Sturmian bounds for LiH₄⁶⁺ as a crossed bow tie

Nucleus 1 (charge 3) is at (0,0,0); nuclei 2,3 (charge 1) are at height z = 2.4, 1 from the z axis, at azimuths 0° and 180°; nuclei 4,5 (charge 1) are at height z = −2.4, 1 from the z axis, at azimuths 90° and 270°. They are held fixed. An electron in ℝ³, at distances r₁, …, r₅ from them, has H = −½Δ − 3/r₁ − 1/r₂ − 1/r₃ − 1/r₄ − 1/r₅ in atomic units. We enclose its ground energy E.

Bounds are rounded outwards (lower ones down, upper ones up), and the ratios Mv/v up for E's lower bound and down for its upper one. Gaps and percentages of −E come from the printed bounds.

The point group D₂d makes the sites within {2–5} equivalent. The table gives the distances Rᵢⱼ, the potential of the other charges Zⱼ, and ⟨H⟩ (rounded up) in each nucleus's own 1s orbital. Distances, overlaps and matrices are shown rounded, but used unrounded.
site | to 1 | to 2 | to 3 | to 4 | to 5 | Σ Zⱼ/Rᵢⱼ | 1s energy
1 | 0 | 2.6 | 2.6 | 2.6 | 2.6 | 1.54 | −6.03
2 | 2.6 | 0 | 2 | 5.004 | 5.004 | 2.05 | −2.50
Site 1 gives E ≤ −6.03, and merging all 7 units of charge gives E ≥ −24.5.

In the inner product of −½Δ + k²/2, k/rᵢ = Σₙ Pᵢₙ/n, where Pᵢₙ projects on the n² Sturmians of shell n about site i (hydrogen orbitals, all with exponent k). So H ≥ −k²/2 exactly when K = Σ ZᵢPᵢₙ/n is at most k (Birman–Schwinger). Past shell N, replacing 1/n by 1/(N+1) raises K and gives a lower bound on E, while replacing it by 0 gives an upper bound. As Σₙ Pᵢₙ = 1, either leaves a finite matrix.

For N = 1, K ≤ 3.5 + ½Σ ZᵢPᵢ₁, and that sum's nonzero eigenvalues are those of Mᵢⱼ = S(Rᵢⱼ)Zⱼ, with the overlap S(R) = (1+kR)e^(−kR). For a positive v, the top one lies between the least and greatest (Mv)ᵢ/vᵢ (Collatz–Wielandt). At k = 5.1, S(2) = 0.00042 and the rest are under 0.0005. With v = 1 the greatest ratio is 3.001. So K ≤ 3.5 + 3.001/2 ≤ 5.1, and E ≥ −13.005.
For the upper bound, K ≥ Σ ZᵢPᵢ₁. At k = 2.95, S(2) = 0.019, S(2.6) = 0.0040 and the rest are under 0.0005. With v = 1 on {1} alone the least ratio is 3.000. So K reaches 3.000 ≥ 2.95, and E ≤ −4.35125.

More shells, with k tuned, give these bounds in interval arithmetic. Only functions invariant under D₂d are needed, as the ground state is positive.
N | functions | tail 7/(N+1) | lower | upper | gap/(−E) | time
1 | 2 | 7/2 | −12.6 | −4.5 | 135% | 20 ms
2 | 6 | 7/3 | −9.39 | −4.50 | 81% | 20 ms
3 | 14 | 7/4 | −8.01 | −4.55 | 58% | 20 ms
4 | 27 | 7/5 | −7.23 | −4.74 | 41% | 30 ms
6 | 74 | 1 | −6.51 | −5.41 | 18% | 50 ms
8 | 156 | 7/9 | −6.28 | −5.72 | 9.3% | 90 ms
12 | 467 | 7/13 | −6.13 | −5.91 | 3.7% | 0.5 s
16 | 1040 | 7/17 | −6.09 | −5.97 | 2.0% | 2.0 s
20 | 1955 | 1/3 | −6.063 | −6.003 | 1.0% | 8.0 s
From N = 12 to 20 the gap falls like N^−2.5. At N = 20 the printed upper bound still doesn't beat site 1's single orbital, −6.03. An uncertified Ritz calculation in 224 Gaussians gives −6.039.

A cut only misprices the weight beyond it. Here, uncertified, are the N = 20 trial state's weights ⟨Pᵢₙ⟩ in percent, the Gaussians' ⟨1/rᵢ⟩ = −∂E/∂Zᵢ, and the same derivative of the N = 2 lower bound.
site | n=1 | 2 | 3 | 4 | 5 | 6 | 7 | 8 | n>8 | ⟨1/rᵢ⟩ | at N=2
1 | 97.5 | 2.5 | <0.1 | <0.1 | <0.1 | <0.1 | <0.1 | <0.1 | <0.1 | 3.00 | 4.33
2 | <0.1 | <0.1 | 0.5 | 3.3 | 11.8 | 19.5 | 14.8 | 9.0 | 41.1 | 0.385 | 1.44
So ⟨−½Δ⟩ ≈ −6.039 + 3×3.00 + 4×0.385 ≈ 4.5. Cutting only some sites from 12 shells to 2 drops the lower bound from −6.124 to −9.389 for {2–5} (54% of −E) and −6.124 for {1} (the same to these digits).

Changing the charge of {1}, at N = 12:
charge | E
0.75 | [−1.9262, −1.9184]
1.5 | [−2.691, −2.669]
2.25 | [−4.107, −4.020]
3 | [−6.13, −5.91]
3.75 | [−8.73, −8.34]
4.5 | [−11.92, −11.30]
E is concave in it, with slope −⟨1/r₁⟩. So the chords from 3 to 2.25 and 3.75 prove 2.4 ≤ ⟨1/r₁⟩ ≤ 3.76.